A bound from hypervirial identities for a sextic-plus-octic potential in three dimensions

(a) A particle in three dimensions has H = −∇² + V with V = 9r⁸ + 4r⁶ (ħ²/2m = 1). E₀ is its lowest energy with angular momentum ℓ = 1. Bound E₀ from below using only the relations between the moments of an eigenstate.
(b) As in (a), with V = 9r⁸ + 9r⁶.

Bounds are rounded outwards (lower ones down, upper ones up). Gaps and percentages come from the rounded numbers as printed.

(a) Writing ψ = rYf(r), with Y a spherical harmonic, makes f a radial function in 5 dimensions, with ∇²f = f″ + 4f′/r and weight r⁴.

In an eigenstate the commutator of H with rⁿ⁺¹ d/dr averages to zero. Eliminating f′² by the equation of motion leaves E⟨rⁿ⟩ = ⟨rⁿV + rⁿ⁺¹V′/(2n + 2)⟩ − (n(n − 3)(n + 3)/(4(n + 1)))⟨rⁿ⁻²⟩. A combination of these reads E⟨w⟩ = ⟨wU⟩, and if its weight w(r) is positive then E ≥ inf U.

Here
  n = 2: E⟨r²⟩ = ⟨21r¹⁰ + 8r⁸ + 5/6⟩
The weight w = r² gives wU = 21r¹⁰ + 8r⁸ + 5/6, and
  r²(U − 3) = 21r¹⁰ + 8r⁸ − 3r² + 5/6 = (r² − 1/3)²(21r⁶ + 22r⁴ + 37r²/3 + 58/27) + (98/27)(r² − 17/42)² ≥ 0
so E₀ ≥ 3.

Add
  n = 4: E⟨r⁴⟩ = ⟨81r¹²/5 + 32r¹⁰/5 − 7r²/5⟩
  n = 6: E⟨r⁶⟩ = ⟨99r¹⁴/7 + 40r¹²/7 − 81r⁴/14⟩
The weight w = r⁶ − 7r⁴/4 + 5r²/6 = r²(r² − 7/8)² + 13r²/192 gives wU = 99r¹⁴/7 − 3169r¹²/140 + 63r¹⁰/10 + 20r⁸/3 − 81r⁴/14 + 49r²/20 + 25/36, and
  r²(12r⁴ − 21r² + 10)(U − 15/2) = 1188r¹⁴/7 − 9507r¹²/35 + 378r¹⁰/5 + 80r⁸ − 90r⁶ + 1233r⁴/14 − 228r²/5 + 25/3 = (r² − 1/3)²[(r² − 5/6)²(1188r⁶/7 + 4353r⁴/35 + 1418r²/35 + 3877/84) + 9523r²/1260 + 80279/15120] + 16(r² − 145/288)² + 68759/544320 ≥ 0
so E₀ ≥ 15/2 = 7.5.

Upper bound. The mean energy of any trial state is at least E₀. The state f = e^(−ar²/2) has ⟨rⁿ⁺²⟩/⟨rⁿ⟩ = (n + 5)/(2a), and kinetic energy 5a/2. So ⟨H⟩ = 5a/2 + 31185/(16a⁴) + 315/(2a³), which has a minimum near a = 5.28, and a = 5 gives E₀ ≤ 25/2 + 6237/2000 + 63/50 = 33757/2000 < 16.88.

A more flexible state does better. Take f = (1 + 5r²)φ with φ = e^(−15r²/4), so that f′/φ = 5r/2 − 75r³/2. Averaging over the normalized φ², ⟨rⁿ⁺²⟩/⟨rⁿ⟩ = (n + 5)/15, so ⟨r²⟩ = 1/3, ⟨r⁴⟩ = 7/45, ⟨r⁶⟩ = 7/75, ⟨r⁸⟩ = 77/1125, ⟨r¹⁰⟩ = 1001/16875 and ⟨r¹²⟩ = 1001/16875. Then
  norm = ⟨25r⁴ + 10r² + 1⟩ = 35/9 + 10/3 + 1 = 74/9
  kinetic = ⟨5625r⁶/4 − 375r⁴/2 + 25r²/4⟩ = 525/4 − 175/6 + 25/12 = 625/6
  potential = ⟨225r¹² + 190r¹⁰ + 49r⁸ + 4r⁶⟩ = 1001/75 + 38038/3375 + 3773/1125 + 28/75 = 95662/3375
and E₀ ≤ (625/6 + 95662/3375)/(74/9) < 16.12.

So 7.50 ≤ E₀ ≤ 16.12, a gap of 54% of the height above the bottom of the well. Numerically (uncertified) E₀ ≈ 15.904. On the same scale the lower bounds 3.00 and 7.50 miss it by 81% and 53%, and the upper bounds 16.88 and 16.12 by 6.1% and 1.4%.

(b) Here
  n = 2: E⟨r²⟩ = ⟨21r¹⁰ + 18r⁸ + 5/6⟩
The weight w = r² gives wU = 21r¹⁰ + 18r⁸ + 5/6, and
  r²(U − 26/9) = 21r¹⁰ + 18r⁸ − 26r²/9 + 5/6 = (r² − 1/3)²(21r⁶ + 32r⁴ + 19r² + 15/2) + 29r⁴/18 ≥ 0
so E₀ ≥ 26/9 > 2.88.

Add
  n = 4: E⟨r⁴⟩ = ⟨81r¹²/5 + 72r¹⁰/5 − 7r²/5⟩
  n = 6: E⟨r⁶⟩ = ⟨99r¹⁴/7 + 90r¹²/7 − 81r⁴/14⟩
The weight w = r⁶ − 5r⁴/3 + 3r²/4 = r²(r² − 5/6)² + r²/18 gives wU = 99r¹⁴/7 − 99r¹²/7 − 33r¹⁰/4 + 27r⁸/2 − 81r⁴/14 + 7r²/3 + 5/8, and
  r²(12r⁴ − 20r² + 9)(U − 103/12) = 1188r¹⁴/7 − 1188r¹²/7 − 99r¹⁰ + 162r⁸ − 103r⁶ + 2147r⁴/21 − 197r²/4 + 15/2 = (r² − 1/3)²[r²(r² − 3/4)²(1188r⁴/7 + 198r² + 1287/28) + (155/7)(r² − 5/3)² + 2369r²/448 + 727/144] + (1/16)(r² − 209/189)² + 2029/71442 ≥ 0
so E₀ ≥ 103/12 > 8.58.

Upper bound. The state f = e^(−ar²/2) has ⟨rⁿ⁺²⟩/⟨rⁿ⟩ = (n + 5)/(2a), and kinetic energy 5a/2. So ⟨H⟩ = 5a/2 + 31185/(16a⁴) + 2835/(8a³), which has a minimum near a = 5.60, and a = 6 gives E₀ ≤ 15 + 385/256 + 105/64 = 4645/256 < 18.15.

A more flexible state does better. Take f = (1 + 4r²)φ with φ = e^(−15r²/4), so that f′/φ = r/2 − 30r³. Averaging over the normalized φ², ⟨rⁿ⁺²⟩/⟨rⁿ⟩ = (n + 5)/15, so ⟨r²⟩ = 1/3, ⟨r⁴⟩ = 7/45, ⟨r⁶⟩ = 7/75, ⟨r⁸⟩ = 77/1125, ⟨r¹⁰⟩ = 1001/16875 and ⟨r¹²⟩ = 1001/16875. Then
  norm = ⟨16r⁴ + 8r² + 1⟩ = 112/45 + 8/3 + 1 = 277/45
  kinetic = ⟨900r⁶ − 30r⁴ + r²/4⟩ = 84 − 14/3 + 1/12 = 953/12
  potential = ⟨144r¹² + 216r¹⁰ + 81r⁸ + 9r⁶⟩ = 16016/1875 + 8008/625 + 693/125 + 21/25 = 10402/375
and E₀ ≤ (953/12 + 10402/375)/(277/45) < 17.41.

So 8.58 ≤ E₀ ≤ 17.41, a gap of 51% of the height above the bottom of the well. Numerically (uncertified) E₀ ≈ 17.168. On the same scale the lower bounds 2.88 and 8.58 miss it by 83% and 50%, and the upper bounds 18.15 and 17.41 by 5.7% and 1.4%.